Closed-form bounds for a 16-site piece of the square lattice in the Hubbard model

The sites, with one orbital each, lie on a square grid:

 1   2   3   4   5
 6   7   8   9  10
11  12  13  14  15
        16

The 23 nearest-neighbour bonds are 1–2–3–4–5, 6–7–8–9–10, 11–12–13–14–15, 1–6, 2–7, 3–8, 4–9, 5–10, 6–11, 7–12, 8–13, 9–14, 10–15 and 13–16. The Hamiltonian is H = −t Σ hᵢⱼ + U Σ nᵢ↑nᵢ↓, where hᵢⱼ = Σσ (c†ᵢσ cⱼσ + h.c.) hops along a bond. Here t = 1 and U = 4, so energies are in units of t.

We bracket E₀, the lowest energy of this finite lattice model with 16 electrons, from the bond graph and its spectrum. Working figures are rounded, while bounds come from interval arithmetic.

Bounds are rounded outwards (lower ones down, upper ones up), and working figures to the nearest. Gaps and percentages come from the printed bounds, and a percentage after “at least” is rounded down.

The graph is bipartite, with the eight sites 1, 3, 5, 7, 9, 11, 13 and 15 on one sublattice and eight on the other, so by Lieb's theorem the ground state has spin 0. Its adjacency matrix A has no zero eigenvalues, and the eigenvalues are ±x, where y = x² solves y⁸ − 23y⁷ + 188y⁶ − 693y⁵ + 1206y⁴ − 945y³ + 300y² − 35y + 1 = 0. So x = 3.17559, 2.41421, 1.84724, 1.46073, 1, 0.57281, 0.41421 and 0.20374. Dropping the repulsion gives E₀ ≥ −2Σx ≥ −22.178.

Langer and Mattis's bound splits H − 16 by spin, into two copies of Tσ + Σsᵢ(nᵢσ − ½), where Tσ is one spin's hopping and sᵢ = 2nᵢ,−σ − 1 = ±1 is conserved. With s the diagonal matrix of those signs, each is at least −½tr√(A² + 1 − (As + sA)). Changing sign on one sublattice reverses only the last term, so by concavity it can be dropped:
E₀ ≥ 16 − tr√(A² + 1) ≈ 16 − 2(3.3293 + 2.6131 + 2.1005 + 1.7702 + 1.4142 + 1.1524 + 1.0824 + 1.0205) = −12.9652, and the certified bound is E₀ ≥ −12.966.

Counting closed walks avoids the eigenvalues. From tr A² = 46, Jensen's inequality gives E₀ ≥ 16 − 16√(23/8 + 1) ≥ −15.497. The graph has 23 bonds, 49 two-bond paths, 105 three-bond paths, 23 three-armed stars, eight 4-cycles, 42 tailed 4-cycles and 10 6-cycles, so tr A⁴ = 2×23 + 4×49 + 8×8 = 306 and tr A⁶ = 2×23 + 12×49 + 6×105 + 12×23 + 48×8 + 12×42 + 12×10 = 2548. The Gauss rule with these moments of y = x² has nodes at the roots of 695y² − 6673y + 5893, 0.9839 and 8.6175, with weights 12.0363 and 3.9637. It can only overestimate √(y + 1), whose fourth derivative is negative, so E₀ ≥ −13.246, which recovers 89% of the 2.531 that Jensen lost.

For upper bounds, let the two spins fill the negative levels of −A with opposite staggered potentials ±Δ. At Δ = 1.5, with ω = √(x² + Δ²), each eigenvalue ±x contributes −x²/ω to the hopping energy and Δ/ω to the total staggered moment.

x | eigenvalues | ω | x²/ω | Δ/ω
3.17559 | 2 | 3.5120 | 2.8714 | 0.4271
2.41421 | 2 | 2.8423 | 2.0506 | 0.5277
1.84724 | 2 | 2.3796 | 1.4340 | 0.6304
1.46073 | 2 | 2.0937 | 1.0191 | 0.7164
1.00000 | 2 | 1.8028 | 0.5547 | 0.8320
0.57281 | 2 | 1.6056 | 0.2044 | 0.9342
0.41421 | 2 | 1.5561 | 0.1103 | 0.9639
0.20374 | 2 | 1.5138 | 0.0274 | 0.9909

The hopping energy is −16.5438, and the moment per site is m = 0.75283. Each site's double occupancy is (1 − mᵢ²)/4, and uneven moments only lower the total, so this spin-density wave's repulsion is at most 16(1 − m²) ≈ 6.9320, and E₀ ≤ −9.611. A self-consistent unrestricted determinant reaches −9.652, with |n↑ − n↓| = 0.89 (16), 0.80 (1, 5, 11, 15), 0.74 (6, 10, 12, 14), 0.73 (2, 3, 4), 0.71 (7, 9), 0.70 (8) and 0.65 (13) on the sites in brackets.

The free determinant Φ can also be mixed with Σ(nᵢ↑ − ½)(nᵢ↓ − ½)Φ. Φ's bond orders pᵢⱼ = (sign A)ᵢⱼ are 0.498 (1–2), 0.683 (1–6), 0.611 (2–3), 0.359 (2–7), 0.189 (3–8), 0.257 (6–7), 0.514 (6–11), 0.576 (7–8), 0.404 (7–12), 0.269 (8–13), 0.644 (11–12), 0.377 (12–13) and 0.786 (13–16) up to symmetry. Before rounding, they have Σp⁴ = 2.240 over all pairs and Σp³ = 3.405 over bonds. By Wick's theorem the new state has norm² v = (16 + 2×2.240)/16 = 1.280, and lies (22.177 + 2×3.405)/(4v) = 5.662 above Φ. This two-state mixture has about −6.177 + 2.831 − √(2.831² + 16v), and gives E₀ ≤ −8.684.

A product of singlets puts the two-electron ground state on 1–2, 3–8, 4–5, 6–11, 7–12, 9–14, 10–15 and 13–16 (2 − √8 = −0.8284 each). The other 15 bonds average to zero, so E₀ ≤ −6.627.

With the unrestricted determinant, −12.966 ≤ E₀ ≤ −9.652, a gap of 34% of that state's binding energy from separate sites. A matrix-product state of bond dimension 200 reaches −10.889, so at least 37% of that gap is on the upper side. The ground state is also a trial state at any other U′, with energy E₀ + (U′ − 4)D, where D = Σ⟨nᵢ↑nᵢ↓⟩. Langer and Mattis's bound is −18.842 at U′ = 1 and −7.642 at U′ = 10, so (−7.642 + 10.889)/6 ≤ D ≤ (−10.889 + 18.842)/3. The mean double occupancy D/16 therefore lies between 0.033 and 0.166.